Conserved strings in an Ising model with transverse fields on some sites on a pentagon

Each site has a spin ½ with Pauli matrices X, Y, Z, and a string is a product of these. Find the lowest eigenvalue E₀, and the next, of
  (a) H = −2Z₁Z₂ − 2Z₁Z₅ − 2Z₂Z₃ − 2Z₃Z₄ − 2Z₄Z₅ − X₅
  (b) H = −4Z₁Z₂ − Z₁Z₅ − Z₂Z₃ − Z₃Z₄ − 4Z₄Z₅ − 2X₂ − 4X₅
  (c) H = −2Z₁Z₂ − 2Z₁Z₅ − 2Z₂Z₃ − 2Z₃Z₄ − 2Z₄Z₅ − 2X₃ − X₅

Lower bounds are rounded down. Percentages come from the rounded numbers as printed.

(a) A sum Σ aP of mutually anticommuting strings squares to Σ a², so it is at least −√(Σ a²). Splitting the terms into such groups,
  −X₅ − 2Z₁Z₅ ≥ −√(1 + 4) = −√5
  −2Z₁Z₂ − 2Z₂Z₃ − 2Z₃Z₄ − 2Z₄Z₅ ≥ −8 (term by term)
and E₀ ≥ −8 − √5 ≥ −10.2361.

The independent strings q₁ = Z₁Z₂, q₂ = Z₂Z₃ and q₃ = Z₁Z₄ commute with each other and with every term, so each can be set to ±1. Since Z₄Z₅ = q₃·Z₁Z₅, Z₁Z₂ = q₁, Z₂Z₃ = q₂, Z₃Z₄ = q₁q₂q₃,
  H = −2q₁ − 2q₂ − 2q₁q₂q₃ + (−2 − 2q₃)Z₁Z₅ − X₅.
Here Z₁Z₅ and X₅ anticommute. In a sector their sum is traceless, and gives a square root with either sign.

Each row is a sector. Its lowest level is the constant, if any, minus the length of each vector of coefficients.
q₁ q₂ q₃ | constant | coefficients of Z₁Z₅, X₅ | lowest level
+ + + | −6 | (−4, −1) | −6 − √17 ≈ −10.123
+ + − | −2 | (0, −1) | −3
+ − + | 2 | (−4, −1) | 2 − √17 ≈ −2.123
+ − − | −2 | (0, −1) | −3
− + + | 2 | (−4, −1) | 2 − √17 ≈ −2.123
− + − | −2 | (0, −1) | −3
− − + | 2 | (−4, −1) | 2 − √17 ≈ −2.123
− − − | 6 | (0, −1) | 5

Each choice of the q's and of the roots' signs holds two states. So E₀ = −6 − √17 ≈ −10.1231, with two states. The next level is −3, and the gap is 3 + √17 ≈ 7.1231. The first bound was 1.1% too low.

(b) Grouping the terms,
  −2X₂ − 4Z₁Z₂ ≥ −√(4 + 16) = −2√5
  −4X₅ − 4Z₄Z₅ ≥ −√(16 + 16) = −4√2
  −Z₂Z₃ − Z₃Z₄ − Z₁Z₅ ≥ −3 (term by term)
and E₀ ≥ −3 − 4√2 − 2√5 ≥ −13.1290.

The independent strings q₁ = Z₁Z₃ and q₂ = Z₁Z₄ commute with each other and with every term, so each can be set to ±1. Since Z₂Z₃ = q₁·Z₁Z₂, Z₄Z₅ = q₂·Z₁Z₅, Z₃Z₄ = q₁q₂,
  H = −q₁q₂ + (−4 − q₁)Z₁Z₂ − 2X₂ + (−1 − 4q₂)Z₁Z₅ − 4X₅.
Here Z₁Z₂ and X₂ anticommute, and Z₁Z₅ and X₅ anticommute, while the two groups commute. In a sector both groups and their product are traceless, so each gives a square root with either sign.

q₁ q₂ | constant | coefficients of Z₁Z₂, X₂ | coefficients of Z₁Z₅, X₅ | lowest level
+ + | −1 | (−5, −2) | (−5, −4) | −1 − √29 − √41 ≈ −12.788
+ − | 1 | (−5, −2) | (3, −4) | −4 − √29 ≈ −9.385
− + | 1 | (−3, −2) | (−5, −4) | 1 − √13 − √41 ≈ −9.009
− − | −1 | (−3, −2) | (3, −4) | −6 − √13 ≈ −9.606

Each choice of the q's and of the roots' signs holds two states. So E₀ = −1 − √29 − √41 ≈ −12.7883, with two states. The next level is −6 − √13, and the gap is −5 − √13 + √29 + √41 ≈ 3.1827. The first bound was 2.7% too low.

(c) Grouping the terms,
  −2X₃ − 2Z₂Z₃ ≥ −√(4 + 4) = −2√2
  −X₅ − 2Z₁Z₅ ≥ −√(1 + 4) = −√5
  −2Z₁Z₂ − 2Z₃Z₄ − 2Z₄Z₅ ≥ −6 (term by term)
and E₀ ≥ −6 − 2√2 − √5 ≥ −11.0645.

The independent strings q₁ = Z₁Z₂ and q₂ = Z₁Z₄ commute with each other and with every term, so each can be set to ±1. Since Z₄Z₅ = q₂·Z₁Z₅, Z₃Z₄ = q₁q₂·Z₂Z₃, Z₁Z₂ = q₁,
  H = −2q₁ + (−2 − 2q₂)Z₁Z₅ − X₅ + (−2 − 2q₁q₂)Z₂Z₃ − 2X₃.
Here Z₁Z₅ and X₅ anticommute, and Z₂Z₃ and X₃ anticommute, while the two groups commute. In a sector both groups and their product are traceless, so each gives a square root with either sign.

q₁ q₂ | constant | coefficients of Z₁Z₅, X₅ | coefficients of Z₂Z₃, X₃ | lowest level
+ + | −2 | (−4, −1) | (−4, −2) | −2 − 2√5 − √17 ≈ −10.595
+ − | −2 | (0, −1) | (0, −2) | −5
− + | 2 | (−4, −1) | (0, −2) | −√17 ≈ −4.123
− − | 2 | (0, −1) | (−4, −2) | 1 − 2√5 ≈ −3.472

Each choice of the q's and of the roots' signs holds two states. So E₀ = −2 − 2√5 − √17 ≈ −10.5952, with two states. The next level is −5, and the gap is −3 + 2√5 + √17 ≈ 5.5952. The first bound was 4.4% too low.